The spectral gap from a supersymmetric partner

(a) On the line let W = (3/2) tanh³x + tanh x and H₋ = −d²/dx² + W² − W′. Bound the gap Δ above its ground state.
(b) As in (a), with W = (3/2) tanh³x + 2 tanh x.
(c) As in (a), with W = (3/2) tanh³x + 3 tanh x.

Bounds are rounded outwards (lower ones down, upper ones up). Percentages come from the rounded numbers as printed.

(a) With Q = d/dx + W, H₋ = Q†Q annihilates the normalizable exp(−∫W). QQ† has the same spectrum without that zero, so Δ is the lowest level of H = QQ† = −d²/dx² + V, with V = W² + W′. Put t = tanh x ∈ (−1, 1), so that t′ = 1 − t² and V = 9t⁶/4 − 3t⁴/2 + 9t²/2 + 1, which tends to 25/4 on the left and 25/4 on the right.

The Bakry–Émery bound Δ ≥ inf 2W′ says nothing, as 2W′ = −9t⁴ + 7t² + 2 gets down to 0.

For real w(x), integrating ‖ψ′ + wψ‖² by parts gives H = A†A + U, with A = d/dx + w and U = V + w′ − w². As A†A ≥ 0, Δ ≥ inf U, and a number lies under U if the difference can be written with no negative term.

With w = at, U = 9t⁶/4 − 3t⁴/2 + (−a² − a + 9/2)t² + a + 1, and inf U is largest near a = 1.62. For w = 13t/8,
  w′ = 13/8 − 13t²/8 and w² = 169t²/64
  U = 9t⁶/4 − 3t⁴/2 + 15t²/64 + 21/8
  U − 1309/500 = 9t⁶/4 − 3t⁴/2 + 15t²/64 + 7/1000 = (9/4)t²(t² − 7/20)² + (3/40)(t² − 11/40)² + 17/12800 ≥ 0
so Δ ≥ 1309/500 = 2.618.

No orthogonality is needed for an upper bound on the partner. Take ψ = φ = (sech x)^(7/4), so that ψ′/φ = −7t/4. Averaging over the normalized φ², (n + 7/2)⟨tⁿ⁺¹⟩ = n⟨tⁿ⁻¹⟩, so ⟨t²⟩ = 2/9, ⟨t⁴⟩ = 4/39 and ⟨t⁶⟩ = 40/663. Then
  kinetic = ⟨49t²/16⟩ = 49/72
  potential = ⟨9t⁶/4 − 3t⁴/2 + 9t²/2 + 1⟩ = 30/221 − 2/13 + 1 + 1 = 438/221
and Δ ≤ 49/72 + 438/221 = 42365/15912 < 2.6625.

So 2.6180 ≤ Δ ≤ 2.6625, a gap of 1.7% of Δ itself. Numerically (uncertified) Δ ≈ 2.66157. On the same scale the lower bound misses it by 1.6%, and the upper by 0.035%.

(b) Put t = tanh x ∈ (−1, 1), so that t′ = 1 − t² and V = 9t⁶/4 + 3t⁴/2 + 13t²/2 + 2, which tends to 49/4 on the left and 49/4 on the right.

The Bakry–Émery bound Δ ≥ inf 2W′ says nothing, as 2W′ = −9t⁴ + 5t² + 4 gets down to 0.

With w = at, U = 9t⁶/4 + 3t⁴/2 + (−a² − a + 13/2)t² + a + 2, and inf U is largest near a = 2.24. For w = 9t/4,
  w′ = 9/4 − 9t²/4 and w² = 81t²/16
  U = 9t⁶/4 + 3t⁴/2 − 13t²/16 + 17/4
  U − 83/20 = 9t⁶/4 + 3t⁴/2 − 13t²/16 + 1/10 = (t² − 1/5)²(9t²/4 + 12/5) + 23t²/400 + 1/250 ≥ 0
so Δ ≥ 83/20 = 4.15.

With w = bt³ + at, U = (9/4 − b²)t⁶ + (−2ab − 3b + 3/2)t⁴ + (−a² − a + 3b + 13/2)t² + a + 2, and inf U is largest near a = 2.27 and b = 0.410. For w = 21t³/50 + 227t/100,
  w′ = −63t⁴/50 − 101t²/100 + 227/100 and w² = 441t⁶/2500 + 4767t⁴/2500 + 51529t²/10000
  U = 1296t⁶/625 − 4167t⁴/2500 + 3371t²/10000 + 427/100
  U − 427/100 = 1296t⁶/625 − 4167t⁴/2500 + 3371t²/10000 = (1296/625)t²(t² − 463/1152)² + 11t²/5120 ≥ 0
so Δ ≥ 427/100 = 4.27.

Take ψ = φ = (sech x)^(5/2), so that ψ′/φ = −5t/2. Averaging over the normalized φ², (n + 5)⟨tⁿ⁺¹⟩ = n⟨tⁿ⁻¹⟩, so ⟨t²⟩ = 1/6, ⟨t⁴⟩ = 1/16 and ⟨t⁶⟩ = 1/32. Then
  kinetic = ⟨25t²/4⟩ = 25/24
  potential = ⟨9t⁶/4 + 3t⁴/2 + 13t²/2 + 2⟩ = 9/128 + 3/32 + 13/12 + 2 = 1247/384
and Δ ≤ 25/24 + 1247/384 = 549/128 < 4.2891.

So 4.2700 ≤ Δ ≤ 4.2891, a gap of 0.45% of Δ itself. Numerically (uncertified) Δ ≈ 4.28666. On the same scale the lower bounds 4.1500 and 4.2700 miss it by 3.2% and 0.39%, and the upper by 0.057%.

(c) Put t = tanh x ∈ (−1, 1), so that t′ = 1 − t² and V = 9t⁶/4 + 9t⁴/2 + 21t²/2 + 3, which tends to 81/4 on the left and 81/4 on the right.

The Bakry–Émery bound Δ ≥ inf 2W′ says nothing, as 2W′ = −9t⁴ + 3t² + 6 gets down to 0.

With w = at, U = 9t⁶/4 + 9t⁴/2 + (−a² − a + 21/2)t² + a + 3, and inf U is largest near a = 2.99. For w = 3t,
  w′ = 3 − 3t² and w² = 9t²
  U = 9t⁶/4 + 9t⁴/2 − 3t²/2 + 6
  U − 47/8 = 9t⁶/4 + 9t⁴/2 − 3t²/2 + 1/8 = (9/2)(t² − 1/6)² + 9t⁶/4 ≥ 0
so Δ ≥ 47/8 = 5.875.

Take ψ = φ = (sech x)^(13/4), so that ψ′/φ = −13t/4. Averaging over the normalized φ², (n + 13/2)⟨tⁿ⁺¹⟩ = n⟨tⁿ⁻¹⟩, so ⟨t²⟩ = 2/15, ⟨t⁴⟩ = 4/95 and ⟨t⁶⟩ = 8/437. Then
  kinetic = ⟨169t²/16⟩ = 169/120
  potential = ⟨9t⁶/4 + 9t⁴/2 + 21t²/2 + 3⟩ = 18/437 + 18/95 + 7/5 + 3 = 10118/2185
and Δ ≤ 169/120 + 10118/2185 = 63337/10488 < 6.039.

So 5.875 ≤ Δ ≤ 6.039, a gap of 2.7% of Δ itself. Numerically (uncertified) Δ ≈ 6.0365. On the same scale the lower bound misses it by 2.7%, and the upper by 0.041%.